Order of two Bloch levels at Z in a tetragonal lattice with space group P4̄2₁m

A particle in the infinite continuum has H = −∇² + V, with

V = −0.4 C₁ − C₂ + 1.5 C₃
C₁ = cos x sin z − cos y sin z
C₂ = cos x cos y cos z
C₃ = sin x sin y sin z

The coordinates are the phases bᵢ·r of the cell's reciprocal basis, so ∇² = ∂x² + ∂y² + 0.75∂z², with energies in units of ħ²b₁²/2m. Reciprocal vectors G = (h, j, l) have integer entries, and |G|² = h² + j² + 0.75l².

At Bloch vector k = (0, 0, 1/2), sector A is even under (x, y, z) → (−y + π, −x + π, z), and odd under (−x + π, y + π, −z). Sector B is even under (−y + π, −x + π, z) and (−x + π, y + π, −z). Bound their lowest levels, E_A and E_B, and Δ = E_B − E_A.

Bounds are rounded outwards (lower ones down, upper ones up), and each term in a sum's upper bound is rounded up. Percentages and bounds on Δ come from the printed numbers.

Term by term V ≥ −(0.4×2 + 1×1 + 1.5×1) = −3.3, and subdividing the cell proves V ≥ v = −1.61.

Sector A has symmetrized waves of kinetic energy 0.1875, 1.1875, 1.6875, …, of which seven are needed.

function | kinetic energy t | mean square
f₁ = sin(z/2) | 0.1875 | 1/2
f₂ = cos x cos(z/2) − cos y cos(z/2) | 1.1875 | 1/2
f₃ = sin x sin y cos(z/2) | 2.1875 | 1/8
f₄ = cos x cos y sin(z/2) | 2.1875 | 1/8
f₅ = cos x cos(3z/2) − cos y cos(3z/2) | 2.6875 | 1/2
f₆ = sin x sin y cos(3z/2) | 3.6875 | 1/8
f₇ = cos x cos y sin(3z/2) | 3.6875 | 1/8

C₁f₁ = (1/2) f₂ − (1/2) f₅
C₂f₁ = −(1/2) f₄ + (1/2) f₇
C₃f₁ = (1/2) f₃ − (1/2) f₆
Vf₁ = −0.2 f₂ + 0.75 f₃ + 0.5 f₄ + 0.2 f₅ − 0.75 f₆ − 0.5 f₇

So f₁ has energy θ = 0.1875, and squared couplings (after normalization) w₂ = 0.2² = 0.04, w₃ = 0.75²/4 = 0.140625, w₄ = 0.5²/4 = 0.0625, w₅ = 0.2² = 0.04, w₆ = 0.75²/4 = 0.140625 and w₇ = 0.5²/4 = 0.0625. W = V − v is nonnegative with mean 1.61 in f₁, so Cauchy–Schwarz gives W ≥ |Wf₁⟩⟨Wf₁|/⟨f₁, Wf₁⟩ (Aronszajn). This rank-one term lifts the lowest level of −∇² + v from −1.4225 to at least E, for any E between that and the next level, −0.4225, at which Σ w/(t + v − E) ≤ 1.61²/(E + 1.4225) − 1.61. At E = −0.48 the left side is 0.04/0.0575 + 0.203125/1.0575 + 0.04/1.5575 + 0.203125/2.5575 ≤ 0.696 + 0.193 + 0.026 + 0.080 = 0.995 and the right is at least 1.14, so E_A ≥ −0.48. V averages 0 in f₃, so f₁ + u f₃ has energy (0.1875 + 0.375 u + 0.546875 u²)/(1 + 0.25 u²), and u = −0.36 gives E_A ≤ 0.12.

Sector B starts at t = 0.1875, 1.1875, 1.6875, …, of which seven are needed.

function | t | mean square
g₁ = cos(z/2) | 0.1875 | 1/2
g₂ = cos x sin(z/2) − cos y sin(z/2) | 1.1875 | 1/2
g₃ = cos x cos y cos(z/2) | 2.1875 | 1/8
g₄ = sin x sin y sin(z/2) | 2.1875 | 1/8
g₅ = cos x sin(3z/2) − cos y sin(3z/2) | 2.6875 | 1/2
g₆ = cos x cos y cos(3z/2) | 3.6875 | 1/8
g₇ = sin x sin y sin(3z/2) | 3.6875 | 1/8

C₁g₁ = (1/2) g₂ + (1/2) g₅
C₂g₁ = (1/2) g₃ + (1/2) g₆
C₃g₁ = (1/2) g₄ + (1/2) g₇
Vg₁ = −0.2 g₂ − 0.5 g₃ + 0.75 g₄ − 0.2 g₅ − 0.5 g₆ + 0.75 g₇

Here θ = 0.1875, and w₂ = 0.2² = 0.04, w₃ = 0.5²/4 = 0.0625, w₄ = 0.75²/4 = 0.140625, w₅ = 0.2² = 0.04, w₆ = 0.5²/4 = 0.0625 and w₇ = 0.75²/4 = 0.140625. Now W has mean 1.61, and E = −0.48 lies between −1.4225 and −0.4225. The sum is 0.04/0.0575 + 0.203125/1.0575 + 0.04/1.5575 + 0.203125/2.5575 ≤ 0.696 + 0.193 + 0.026 + 0.080 = 0.995, against 1.61²/0.9425 − 1.61 ≥ 1.14, so E_B ≥ −0.48. V averages 0 in g₄, so g₁ + u g₄ has energy (0.1875 + 0.375 u + 0.546875 u²)/(1 + 0.25 u²), and u = −0.36 gives E_B ≤ 0.12.

So far −0.6 ≤ Δ ≤ 0.6, which leaves the order open. Now let P project on a sector's n functions of least kinetic energy, listed above or not. Ritz's upper bound ignores the rest. Schur's lower bound keeps the couplings to them, but lowers V to −1.61 among them. Aronszajn's lowers W = V + 1.61 ≥ 0 to WP(PWP)⁻¹PW, and also bounds the second level, which Temple's inequality needs.

sector | n | Ritz (upper) | Schur | Aronszajn | Temple | (upper − best lower)/splitting | time
A | 1 | 0.19 | −0.52 | −0.48 | no bound | 7624% | 3 ms
A | 3 | 0.16 | −0.24 | −0.18 | −1.08 | 3869% | 3 ms
A | 8 | −0.0185 | −0.0277 | −0.0269 | −0.0509 | 96% | 3 ms
A | 18 | −0.0236 | −0.0255 | −0.0255 | −0.0342 | 22% | 4 ms
A | 40 | −0.025157 | −0.025170 | −0.025169 | −0.025282 | 0.14% | 5 ms
A | 91 | −0.02516781 | −0.02516784 | −0.02516784 | −0.02516817 | 0.00034% | 20 ms
B | 1 | 0.19 | −0.52 | −0.48 | no bound | 7624% | 6 ms
B | 3 | 0.14 | −0.22 | −0.16 | −1.27 | 3414% | 6 ms
B | 8 | −0.0099 | −0.0188 | −0.0181 | −0.0590 | 93% | 6 ms
B | 18 | −0.0150 | −0.0167 | −0.0167 | −0.0296 | 19% | 7 ms
B | 40 | −0.016369 | −0.016381 | −0.016381 | −0.016551 | 0.14% | 10 ms
B | 91 | −0.01637945 | −0.01637948 | −0.01637948 | −0.01638012 | 0.00034% | 21 ms

Hence 0.00878833 ≤ Δ ≤ 0.00878839, and A is lower. Among all the levels at this k (uncertified), E_A is band 1 and E_B is band 2.

First-order perturbation theory gives Δ = 0, missing the splitting. Second order gives 0.1875 − 0.04/1 − 0.203125/2 − 0.04/2.5 − 0.203125/3.5 ≈ −0.0281 for A, which is provably too low, by about 33% of |Δ|. For B it gives 0.1875 − 0.04/1 − 0.203125/2 − 0.04/2.5 − 0.203125/3.5 ≈ −0.0281, which is provably too low, by about 133% of |Δ|.

Against E_B ≈ −0.01638, at n = 8 the Ritz value, −0.00999, is 0.00639 too high and the Schur bound, −0.01880, is 0.00242 too low. The omitted part of the state has mean kinetic energy 6.0 and mean potential −0.1 (uncertified), where the bound assumes −1.61. Giving every omitted function the least of their kinetic energies, 4.1875, makes the Schur bound −0.02586, which multiplies its error by 3.9. Using the floor −3.3 instead makes the Schur bound −0.02622, which multiplies its error by 4.1.